Bounds on the spread of a 2πg hole in xenon difluoride

Xenon difluoride, XeF₂, is linear, in the order F–Xe–F along z. It has F–Xe = 1.99 Å. Ĥ is the Coulomb Hamiltonian of 10 electrons (34 more are frozen) in 8 orbitals: 2πg⁴ 6σg² 3πu⁴ of Hartree–Fock (RHF) in def2-TZVP (whose core potential replaces a further 28 electrons, not counted in the labels), and the span of their 3 most occupied MP2 natural virtuals. Its rounded integrals define a finite-basis problem, not the continuum one. Energies are in eV, with totals counted from E(RHF) = −527.071 Eh. The Fock levels are 2πg −17.24, 6σg −14.82, 3πu −13.87, 5σu 4.91 and 3πg 20.31. Percentages are uncertified weights of vectors in excitations i → a of the RHF determinant (only the largest are listed).

ψ is the lowest of 178 ¹Ag states (in D₂h). An electron is suddenly removed from 2πg. Bound the probability F(t) that the ion is left less than t above ψ, from k Lanczos steps on the normalized hole state. Their diagonal and off-diagonal elements a_k and b_k are fixed by its first 2k energy moments (ψ comes from an untimed, verified diagonalization). Bounds are rounded outwards. Widths are taken from the printed bounds; other table entries, intermediate steps and diagnostics use unrounded values.

The 2πg spin orbital has occupation 0.9981, and its hole spreads over 304 ²B₃g states with mean a₁ = 17.494, against Koopmans' 17.24. The variance, b₁² = 5.752², is 61% 2πg² → 3πg, 26% 6σg 3πu → 5σu and 9.8% 3πu² → 3πg. By Cantelli, F(9) ≤ 5.752²/(5.752² + 8.494²) ≈ 0.315 and F(33) ≥ 15.506²/(5.752² + 15.506²) > 0.878.

With a₂ = 47.753 and b₂ = 13.974, the orthonormal polynomials at t = 21 are p₁ = 3.506/5.752 = 0.6095 and p₂ = (−26.753×0.6095 − 5.752)/13.974 = −1.5785. So a line at 21 can hold at most 1/(1 + 0.6095² + 1.5785²) ≈ 0.259. It does so when the Lanczos matrix is extended to 3×3 with the diagonal element 21 − 13.974×0.6095/(−1.5785) ≈ 26.4, which gives the rounded weights 0.7228 at 15.3, 0.2589 at 21 and 0.0184 at 55.4. By the Chebyshev–Markov–Stieltjes inequalities, its weight below t, without and with that line, encloses the true one: F(21) is in [0.722, 0.982]. No gap is needed.

The chain goes on with (a, b) = (56.6, 25.1), (72.2, 25.1), …, and 32 steps take 2 ms. The table bounds F(t), and its last row the most that any cell of a fine partition of the energy axis can hold:
t | k = 1 | k = 2 | k = 4 | k = 8 | k = 16 | k = 32
9 | [0, 0.315] | [0, 0.060] | [0, 0.006] | [0, 0.001] | [0, 0.001] | [0, 0.001]
13 | [0, 0.622] | [0, 0.253] | [0, 0.044] | [0, 0.001] | [0, 0.001] | [0, 0.001]
15 | [0, 0.842] | [0, 0.644] | [0, 0.294] | [0, 0.003] | [0, 0.001] | [0, 0.001]
17 | [0, 0.993] | [0.031, 0.978] | [0.346, 0.954] | [0.921, 0.931] | [0.929, 0.930] | [0.929, 0.930]
19 | [0.064, 1] | [0.473, 0.981] | [0.808, 0.958] | [0.928, 0.931] | [0.929, 0.930] | [0.929, 0.930]
21 | [0.270, 1] | [0.722, 0.982] | [0.882, 0.961] | [0.929, 0.932] | [0.929, 0.930] | [0.929, 0.930]
25 | [0.629, 1] | [0.874, 0.984] | [0.918, 0.970] | [0.929, 0.935] | [0.930, 0.932] | [0.931, 0.932]
33 | [0.878, 1] | [0.936, 0.990] | [0.941, 0.987] | [0.973, 0.980] | [0.977, 0.978] | [0.977, 0.978]
any one line | ≤ 1 | ≤ 0.98 | ≤ 0.95 | ≤ 0.94 | ≤ 0.93 | ≤ 0.93

Diagonalization (uncertified) finds the main lines 0.93 at 16.14 (92% 2πg hole), 0.047 at 28.49 (86% 6σg 3πu → 5σu), 0.0057 at 49.73 (68% 2πg 6σg 3πu → 5σu 3πg) and 0.0080 at 50.58 (43% 2πg² → 3πg). By k = 32, at least 7% of the 2πg hole is provably outside its strongest line.

For each hole, the same bounds on F at a window's two ends bound the weight in it:
hole | occupation | a₁ | b₁ | k | heaviest Ritz line | window | weight in it
2πg | 0.998 | 17.49 | 5.75 | 32 | 0.930 at 16.14 | 14 to 18 | [0.929, 0.930]
6σg | 0.981 | 15.59 | 4.45 | 32 | 0.983 at 15.02 | 13 to 17 | [0.982, 0.983]
3πu | 0.997 | 13.98 | 3.82 | 32 | 0.977 at 13.42 | 11 to 15 | [0.976, 0.977]